Seven s and d bosons between the U(5) and SU(3) limits: the lowest L = 2 level

In the interacting boson model of a nucleus, seven bosons occupy one s and five d states. With n_d the number of d bosons, d̃_m = (−1)^m d_(−m) and T_k = [d† × d̃] coupled to rank k,
H = 14 n_d − Q·Q + 2 T₄·T₄, Q = d†s + s†d̃ − (√7/2) T₂,
in units of the quadrupole strength. Bound E, the lowest energy with angular momentum L = 2.

After allowing for any numerical error, bounds are rounded outwards (lower ones down, upper ones up), and gaps come from the printed numbers. In the pair matrices, diagonal elements are rounded down, and the others away from zero.

Q is a generator of SU(3), and Q·Q = C/2 − 3L(L + 1)/8, with the Casimir C = λ² + μ² + λμ + 3λ + 3μ. Also T₄·T₄ = 18n_d(n_d + 5)/35 − [3τ(τ + 3) + L(L + 1)]/14, with τ the d bosons' seniority. So at L = 2, H = f − 0.5 C, with f = (134/7) n_d + (36/35) n_d² − (3/7) τ(τ + 3) + 39/28, and E is at least the sum of the parts' minima. This L allows τ = 1, 2, 4, 5, 7 with n_d = τ, τ + 2, …, and f is least at n_d = 1, τ = 1. With C ≤ 14·17 (at λ = 14, μ = 0), E ≥ 19.85 − 119 ≥ −99.15.

H is also a sum over 21 pairs, once one-body terms are shared among 6 partners. On the pair states (s², d²) of spin 0, (sd, d²) of spin 2 and d² of spin 4, the pair Hamiltonian, rounded so that its lowest eigenvalues can only fall, is [−1.6667, −4.4722; −4.4722, 8.65], [−0.3584, 3.7417; 3.7417, 7.7571] and 4.0071, with lowest eigenvalues ≥ −3.3355, −1.8203 and 4.0071. So E ≥ 21·(−3.3355) ≥ −70.05. Fixing ⟨L·L⟩ = 6 gives −54.03. That optimum is no state, since its unrounded moments give ⟨|d†s − s†d̃|²⟩ ≈ −8.8 and ⟨T₃·T₃⟩ ≈ −1.4.

Squares of one-body operators can't be negative, so they can be subtracted from H first, as can any multiple of L·L − 6, which vanishes in this sector. The best choice, rounded, is O₁†·O₁ + 0.643 (L·L − 6), with O₁ = −0.25 d†s + 0.62 s†d̃ + 0.17 (√7/2) T₂. The pair matrices become [−1.5872, −3.779; −3.779, 15.0175], [−1.3891, 3.624; 3.624, 10.3895] and −2.4131, with lowest eigenvalues ≥ −2.4068, −2.4149 and −2.4131. So E ≥ 21·(−2.4149) ≥ −50.72. Unrounded, the bound is −50.59. Reoptimized, it falls to −52.33 without the squares of rank 2, while any other one kind can be left out to these digits.

The lowest L = 2 states of the three symmetry limits, and diagonalization (64 states), give upper bounds. The relaxations' moments are uncertified.
source | bound on E | ⟨n_d⟩ | ⟨n_d²⟩ | ⟨Q·Q⟩ | ⟨T₄·T₄⟩
U(5) vibrator | ≤ −27.14 | 1.00 | 1.00 | 44.75 | 1.80
O(6) γ-soft rotor | ≤ −21.13 | 2.87 | 10.11 | 83.99 | 11.31
SU(3) rotor | ≤ −16.55 | 4.38 | 20.94 | 116.75 | 19.41
diagonalization | ≤ −48.02 | 2.05 | 5.53 | 89.41 | 6.37
with squares (30 ms) | ≥ −50.59 | 1.47 | 5.47 | 82.07 | 5.48
pairs and L·L (20 ms) | ≥ −54.03 | 0.93 | 6.53 | 78.47 | 5.69
So −50.59 ≤ E ≤ −48.02, with the lower bound from the unrounded squares, which aren't printed. Relative to the quadrupole energy 89.41, the gaps are 57% for the separate Casimirs, 6.7% for pairs with ⟨L·L⟩ fixed and 2.9% with squares. Those last two fix only the mean of L·L, and mixing 1/35 of the true L = 14 level into the L = 0 one meets that at the energy (1/35)·84.15 + (34/35)·(−53.78) ≈ −49.84, which no positivity condition could exclude.

Two lower bounds and the upper bound, for even L up to 8:
L | Casimirs | with squares | E ≤
0 | −119.00 | −54.44 | −53.78
2 | −99.15 | −50.59 | −48.02
4 | −76.25 | −41.56 | −37.26
6 | −50.28 | −27.31 | −21.82
8 | −21.26 | −7.82 | −1.89
E(2) − E(0) lies between 3.19 and 6.42, and the ratio [E(4) − E(0)]/[E(2) − E(0)] between 2.00 and 5.18.